Completing the square for a Coulomb-plus-quartic potential in five dimensions

(a) A particle in five dimensions has H = −∇² + V with V = r⁴/4 − 2/r (ħ²/2m = 1). E₀ is its lowest energy. Bound E₀ from below by factorizing H, and from above by a trial state.
(b) As in (a), with V = r⁴/2 − 2/r.
(c) As in (a), with V = 4r⁴ − 2/r.

Bounds are rounded outwards (lower ones down, upper ones up). Gaps, and the percentages by which bounds miss, come from the rounded numbers as printed.

(a) The ground state has no node, so work among radial states. Here ∇²ψ = ψ″ + 4ψ′/r, with weight r⁴.

For real W(r), integrating ‖ψ′ + Wψ‖² by parts gives H = A†A + U, with A = d/dr + W and U = V + div W − W², where div W = W′ + 4W/r (it is enough to treat ψ that vanish near r = 0). As A†A ≥ 0, E₀ ≥ inf U, and a number lies under U if the difference can be written with no negative term.

With W = a, U = r⁴/4 − a² + (4a − 2)/r, and inf U is largest near a = 1.51. For W = 3/2,
  div W = 6/r and W² = 9/4
  U = r⁴/4 − 9/4 + 4/r
  r(U − 3/2) = r⁵/4 − 15r/4 + 4 = (r − 4/3)²(r³/4 + 2r²/3 + 4r/3 + 419/192) + (325/1728)(r − 4/5)² ≥ 0
so E₀ ≥ 3/2 = 1.5.

Upper bound. The mean energy of any trial state is at least E₀. The state ψ = e^(−a²r²/2) has ⟨rⁿ⁺²⟩/⟨rⁿ⟩ = (n + 5)/(2a²) and ⟨r⟩ = 8/(3√π·a), and kinetic energy 5a²/2. So ⟨H⟩ = 5a²/2 + 35/(16a⁴) − 8a/(3√π), which has a minimum near a = 1.15, and a = 7/6 gives E₀ ≤ 245/72 + 405/343 − 28/(9√π) < 2.829.

So 1.500 ≤ E₀ ≤ 2.829, a gap of 40% of the kinetic energy (3.32). Numerically (uncertified) E₀ ≈ 2.8159. On the same scale the lower bound misses it by 40%, and the upper by 0.39%. In the numerical state, ⟨A†A⟩ makes up 29% of E₀ − 3/2 and ⟨U − 3/2⟩ the other 71%.

(b) With W = a, U = r⁴/2 − a² + (4a − 2)/r, and inf U is largest near a = 1.68. For W = 2,
  div W = 8/r and W² = 4
  U = r⁴/2 − 4 + 6/r
  r(U − 2) = r⁵/2 − 6r + 6 = (r − 5/4)²(r³/2 + 5r²/4 + 75r/32 + 1947/512) + (53/512)(r − 3/4)² ≥ 0
so E₀ ≥ 2.

With W = br² + a, U = (1/2 − b²)r⁴ − 2abr² + 6br − a² + (4a − 2)/r, and inf U is largest near a = 0.936 and b = 0.677. For W = 27r²/40 + 37/40,
  div W = 81r/20 + 37/(10r) and W² = 729r⁴/1600 + 999r²/800 + 1369/1600
  U = 71r⁴/1600 − 999r²/800 + 81r/20 − 1369/1600 + 17/(10r)
  r(U − 737/200) = 71r⁵/1600 − 999r³/800 + 81r²/20 − 1453r/320 + 17/10 = (r − 1)²[(71/1600)r(r − 2)² + (213/800)(r − 5/2)² + 61r/1600 + 3/640] + (49/800)(r − 5/7)² ≥ 0
so E₀ ≥ 737/200 = 3.685.

Upper bound. The state ψ = e^(−a²r²/2) has ⟨rⁿ⁺²⟩/⟨rⁿ⟩ = (n + 5)/(2a²) and ⟨r⟩ = 8/(3√π·a), and kinetic energy 5a²/2. So ⟨H⟩ = 5a²/2 + 35/(8a⁴) − 8a/(3√π), which has a minimum near a = 1.29, and a = 13/10 gives E₀ ≤ 169/40 + 43750/28561 − 52/(15√π) < 3.801.

So 3.685 ≤ E₀ ≤ 3.801, a gap of 2.8% of the kinetic energy (4.13). Numerically (uncertified) E₀ ≈ 3.7844. On the same scale the lower bounds 2.000 and 3.685 miss it by 43% and 2.4%, and the upper by 0.40%. In the numerical state, and for the last W, ⟨A†A⟩ makes up 2% of E₀ − 737/200 and ⟨U − 737/200⟩ the other 98%.

(c) With W = a, U = 4r⁴ − a² + (4a − 2)/r, and inf U is largest near a = 2.34. For W = 2,
  div W = 8/r and W² = 4
  U = 4r⁴ − 4 + 6/r
  r(U − 5) = 4r⁵ − 9r + 6 = (r − 5/6)²(4r³ + 20r²/3 + 25r/3 + 199/24) + (209/216)(r − 1/2)² ≥ 0
so E₀ ≥ 5.

With W = br² + a, U = (4 − b²)r⁴ − 2abr² + 6br − a² + (4a − 2)/r, and inf U is largest near a = 1.21 and b = 1.93. For W = 29r²/15 + 6/5,
  div W = 58r/5 + 24/(5r) and W² = 841r⁴/225 + 116r²/25 + 36/25
  U = 59r⁴/225 − 116r²/25 + 58r/5 − 36/25 + 14/(5r)
  r(U − 211/25) = 59r⁵/225 − 116r³/25 + 58r²/5 − 247r/25 + 14/5 = (r − 3/4)²[(r − 2)²(59r/225 + 199/450) + (r − 7/4)² + 9r/400 + 1/900] + (1/4)(r − 11/20)² + 31r/6400 + 39/6400 ≥ 0
so E₀ ≥ 211/25 = 8.44.

Upper bound. The state ψ = e^(−a²r²/2) has ⟨rⁿ⁺²⟩/⟨rⁿ⟩ = (n + 5)/(2a²) and ⟨r⟩ = 8/(3√π·a), and kinetic energy 5a²/2. So ⟨H⟩ = 5a²/2 + 35/a⁴ − 8a/(3√π), which has a minimum near a = 1.80, and a = 9/5 gives E₀ ≤ 81/10 + 21875/6561 − 24/(5√π) < 8.726.

So 8.440 ≤ E₀ ≤ 8.726, a gap of 3.6% of the kinetic energy (8.01). Numerically (uncertified) E₀ ≈ 8.6835. On the same scale the lower bounds 5.000 and 8.440 miss it by 46% and 3.0%, and the upper by 0.53%. In the numerical state, and for the last W, ⟨A†A⟩ makes up 3% of E₀ − 211/25 and ⟨U − 211/25⟩ the other 97%.